Ising asymmetric ladder, with J₁, J₂, J₃, J₄, J₅, J₆ and h

Each cell of an infinite asymmetric ladder has spins a and b, each ±1. A prime marks a spin of the previous cell, and a double prime one of the cell before that. The energy is the sum over cells of w = J₁ab + J₂aa′ + J₃bb′ + J₄ab′ + J₅aba′b′ + J₆aa″ − h(a + b). Bound the least energy per cell, E₀, over all sequences, for (J₁, J₂, J₃, J₄, J₅, J₆, h) = (1, 1, 2, 2, −1, 2, 1), (1, 2, −2, 1, −2, 2, 2) and (1, 1, 3, −3, 2, 1, 5).

Write a cell (a, b) as U = ++, X = +−, Y = −+ or D = −−. A sequence is a walk v → v′ on 16 states, the last two cells, and w(x) is the cost of appending x. For any function u, u(v′) − u(v) telescopes, so E₀ ≥ min [w + u(v′) − u(v)] over all steps. Any cycle's mean cost is an upper bound, and the best u reaches the minimum mean cycle.

For (1, 1, 2, 2, −1, 2, 1), no step is cheaper than appending U to YD, so E₀ ≥ 1 − 1 − 2 − 2 − 1 − 2 − 2 = −9. Let fₖ(v) = min [w + fₖ₋₁(v′)], with f₀ = 0, be the least cost of k steps from v.

v | w(U) | w(X) | w(Y) | w(D) | f₁ | f₂ | f₃ | f₄ | f₅ | f₆
UU | 5 | 3 | −3 | −5 | −5 | −10 | −13 | −16 | −21 | −26
UX | −1 | 1 | −5 | 5 | −5 | −8 | −15 | −18 | −23 | −28
UY | 5 | −1 | −3 | −1 | −3 | −10 | −13 | −18 | −23 | −26
UD | −5 | 1 | −1 | 5 | −5 | −6 | −11 | −16 | −21 | −24
XU | 5 | 3 | −3 | −5 | −5 | −10 | −13 | −16 | −21 | −26
XX | −1 | 1 | −5 | 5 | −5 | −8 | −15 | −18 | −23 | −28
XY | 5 | −1 | −3 | −1 | −3 | −10 | −13 | −18 | −23 | −26
XD | −5 | 1 | −1 | 5 | −5 | −6 | −11 | −16 | −21 | −24
YU | 1 | −1 | 1 | −1 | −1 | −6 | −9 | −16 | −19 | −24
YX | −5 | −3 | −1 | 9 | −5 | −10 | −15 | −18 | −21 | −26
YY | 1 | −5 | 1 | 3 | −5 | −10 | −15 | −20 | −23 | −26
YD | −9 | −3 | 3 | 9 | −9 | −10 | −15 | −18 | −25 | −28
DU | 1 | −1 | 1 | −1 | −1 | −6 | −9 | −16 | −19 | −24
DX | −5 | −3 | −1 | 9 | −5 | −10 | −15 | −18 | −21 | −26
DY | 1 | −5 | 1 | 3 | −5 | −10 | −15 | −20 | −23 | −26
DD | −9 | −3 | 3 | 9 | −9 | −10 | −15 | −18 | −25 | −28

Cutting the walk into free pieces of k steps gives E₀ ≥ min fₖ/k = −9, −5, −5, −5, −5, −14/3. Karp's algorithm finds the cycle (UXYYXUD), which gives E₀ ≤ −29/7, leaving gaps of 37%, 6.5%, 6.5%, 6.5%, 6.5%, 4.0%. Gaps are relative to the full range of the energy per cell, from the minimum to the maximum mean cycle, 92/7. Take u = min [fₖ + (29/7)k] over k = 0 to 6. Then no excess Δ = w + u(v′) − u(v) + 29/7 is negative:

v | u | Δ(U) | Δ(X) | Δ(Y) | Δ(D)
UU | −12/7 | 64/7 | 40/7 | 4/7 | 0
UX | −22/7 | 32/7 | 36/7 | 0 | 80/7
UY | −16/7 | 80/7 | 20/7 | 0 | 4/7
UD | −6/7 | 0 | 24/7 | 4/7 | 36/7
XU | −12/7 | 64/7 | 40/7 | 4/7 | 0
XX | −22/7 | 32/7 | 36/7 | 0 | 80/7
XY | −16/7 | 80/7 | 20/7 | 0 | 4/7
XD | −6/7 | 0 | 24/7 | 4/7 | 36/7
YU | 0 | 24/7 | 0 | 20/7 | 16/7
YX | −18/7 | 0 | 4/7 | 24/7 | 104/7
YY | −24/7 | 60/7 | 0 | 36/7 | 40/7
YD | −34/7 | 0 | 24/7 | 60/7 | 92/7
DU | 0 | 24/7 | 0 | 20/7 | 16/7
DX | −18/7 | 0 | 4/7 | 24/7 | 104/7
DY | −24/7 | 60/7 | 0 | 36/7 | 40/7
DD | −34/7 | 0 | 24/7 | 60/7 | 92/7

Δ vanishes along UD → DU → UX → XY → YY → YX → XU → UD, which repeats (UXYYXUD), so E₀ = (3J₅ − J₁ − J₂ − 5J₃ − J₄ − 5J₆ − 2h)/7 = −29/7. No other cycle ties. A cheapest fault, …(UXYYXUD) YXUD (UXYYXUD)…, pays 4/7 on UD → DY. Now vary h ≥ 0 alone. As E₀ is concave, certificates at the crossings and limits (not shown) prove the whole table.

a ground state | E₀ | range
(UXYD) | −4 | 0 ≤ h ≤ 1/2
(UXYYXUD) | (−27 − 2h)/7 | 1/2 ≤ h ≤ 5/3
(UYYX) | (−7 − h)/2 | 5/3 ≤ h ≤ 7
(U) | 7 − 2h | h ≥ 7

For (1, 2, −2, 1, −2, 2, 2), no step is cheaper than appending U to YD, so E₀ ≥ 1 − 2 + 2 − 1 − 2 − 2 − 4 = −8.

v | w(U) | w(X) | w(Y) | w(D) | f₁ | f₂ | f₃ | f₄
UU | −2 | 8 | −6 | 0 | −6 | −12 | −18 | −24
UX | 4 | −2 | −4 | 2 | −4 | −10 | −16 | −22
UY | −2 | 0 | −6 | 8 | −6 | −12 | −18 | −24
UD | −4 | −2 | 4 | 2 | −4 | −10 | −16 | −22
XU | −2 | 8 | −6 | 0 | −6 | −12 | −18 | −24
XX | 4 | −2 | −4 | 2 | −4 | −10 | −16 | −22
XY | −2 | 0 | −6 | 8 | −6 | −12 | −18 | −24
XD | −4 | −2 | 4 | 2 | −4 | −10 | −16 | −22
YU | −6 | 4 | −2 | 4 | −6 | −12 | −18 | −24
YX | 0 | −6 | 0 | 6 | −6 | −10 | −16 | −22
YY | −6 | −4 | −2 | 12 | −6 | −12 | −18 | −24
YD | −8 | −6 | 8 | 6 | −8 | −14 | −20 | −26
DU | −6 | 4 | −2 | 4 | −6 | −12 | −18 | −24
DX | 0 | −6 | 0 | 6 | −6 | −10 | −16 | −22
DY | −6 | −4 | −2 | 12 | −6 | −12 | −18 | −24
DD | −8 | −6 | 8 | 6 | −8 | −14 | −20 | −26

So E₀ ≥ min fₖ/k = −8, −7, −20/3, −13/2. Karp's algorithm finds the cycle (UUYY), which gives E₀ ≤ −6, leaving gaps of 13%, 6.3%, 4.2%, 3.1%. Gaps are relative to the full range, 16. Take u = min [fₖ + 6k] over k = 0 to 4. Then no excess Δ = w + u(v′) − u(v) + 6 is negative:

v | u | Δ(U) | Δ(X) | Δ(Y) | Δ(D)
UU | 0 | 4 | 14 | 0 | 6
UX | 0 | 10 | 4 | 2 | 8
UY | 0 | 4 | 6 | 0 | 12
UD | 0 | 2 | 4 | 10 | 6
XU | 0 | 4 | 14 | 0 | 6
XX | 0 | 10 | 4 | 2 | 8
XY | 0 | 4 | 6 | 0 | 12
XD | 0 | 2 | 4 | 10 | 6
YU | 0 | 0 | 10 | 4 | 10
YX | 0 | 6 | 0 | 6 | 12
YY | 0 | 0 | 2 | 4 | 16
YD | −2 | 0 | 2 | 16 | 12
DU | 0 | 0 | 10 | 4 | 10
DX | 0 | 6 | 0 | 6 | 12
DY | 0 | 0 | 2 | 4 | 16
DD | −2 | 0 | 2 | 16 | 12

Δ vanishes along YY → YU → UU → UY → YY, which repeats (UUYY), so E₀ = J₃ − J₆ − h = −6. No other cycle ties. A cheapest fault, …(UUYY) Y (UUYY)…, pays 4 on YY → YY. Now vary h ≥ 0 alone.

a ground state | E₀ | range
(XXYY) | −5 | 0 ≤ h ≤ 1
(UUYY) | −4 − h | 1 ≤ h ≤ 6
(U) | 2 − 2h | h ≥ 6

For (1, 1, 3, −3, 2, 1, 5), no step is cheaper than appending U to YY, so E₀ ≥ 1 − 1 + 3 − 3 − 2 − 1 − 10 = −13.

v | w(U) | w(X) | w(Y) | w(D) | f₁ | f₂ | f₃ | f₄
UU | −5 | −7 | 1 | 11 | −7 | −16 | −25 | −34
UX | −9 | 9 | −7 | 7 | −9 | −18 | −27 | −36
UY | −11 | −5 | 7 | 9 | −11 | −20 | −29 | −38
UD | −7 | 3 | −9 | 13 | −9 | −22 | −31 | −40
XU | −5 | −7 | 1 | 11 | −7 | −16 | −25 | −34
XX | −9 | 9 | −7 | 7 | −9 | −18 | −27 | −36
XY | −11 | −5 | 7 | 9 | −11 | −20 | −29 | −38
XD | −7 | 3 | −9 | 13 | −9 | −22 | −31 | −40
YU | −7 | −9 | 3 | 13 | −9 | −18 | −27 | −36
YX | −11 | 7 | −5 | 9 | −11 | −18 | −27 | −36
YY | −13 | −7 | 9 | 11 | −13 | −22 | −31 | −40
YD | −9 | 1 | −7 | 15 | −9 | −20 | −29 | −38
DU | −7 | −9 | 3 | 13 | −9 | −18 | −27 | −36
DX | −11 | 7 | −5 | 9 | −11 | −18 | −27 | −36
DY | −13 | −7 | 9 | 11 | −13 | −22 | −31 | −40
DD | −9 | 1 | −7 | 15 | −9 | −20 | −29 | −38

So E₀ ≥ min fₖ/k = −13, −11, −31/3, −10. Karp's algorithm finds the cycle (UXY), which gives E₀ ≤ −9, leaving gaps of 17%, 8.3%, 5.6%, 4.2%. Gaps are relative to the full range, 24. Take u = min [fₖ + 9k] over k = 0 to 4. Then no excess Δ = w + u(v′) − u(v) + 9 is negative:

v | u | Δ(U) | Δ(X) | Δ(Y) | Δ(D)
UU | 0 | 4 | 2 | 8 | 16
UX | 0 | 0 | 18 | 0 | 12
UY | −2 | 0 | 4 | 14 | 18
UD | −4 | 6 | 14 | 0 | 24
XU | 0 | 4 | 2 | 8 | 16
XX | 0 | 0 | 18 | 0 | 12
XY | −2 | 0 | 4 | 14 | 18
XD | −4 | 6 | 14 | 0 | 24
YU | 0 | 2 | 0 | 10 | 18
YX | −2 | 0 | 18 | 4 | 16
YY | −4 | 0 | 4 | 18 | 22
YD | −2 | 2 | 10 | 0 | 24
DU | 0 | 2 | 0 | 10 | 18
DX | −2 | 0 | 18 | 4 | 16
DY | −4 | 0 | 4 | 18 | 22
DD | −2 | 2 | 10 | 0 | 24

Δ vanishes along XY → YU → UX → XY, which repeats (UXY), so E₀ = (3J₄ − J₁ − J₂ − J₃ − J₅ − J₆ − 2h)/3 = −9. No other cycle ties. A cheapest fault, …(UXY) UXUXY (UXY)…, pays 2 on XU → UX. Now vary J₄ alone.

a ground state | E₀ | range
(UXY) | J₄ − 6 | J₄ ≤ −2
(UX) | −8 | −2 ≤ J₄ ≤ 14/3
(UXUYD) | (−26 − 3J₄)/5 | 14/3 ≤ J₄ ≤ 11/2
(UYDX) | −3 − J₄ | J₄ ≥ 11/2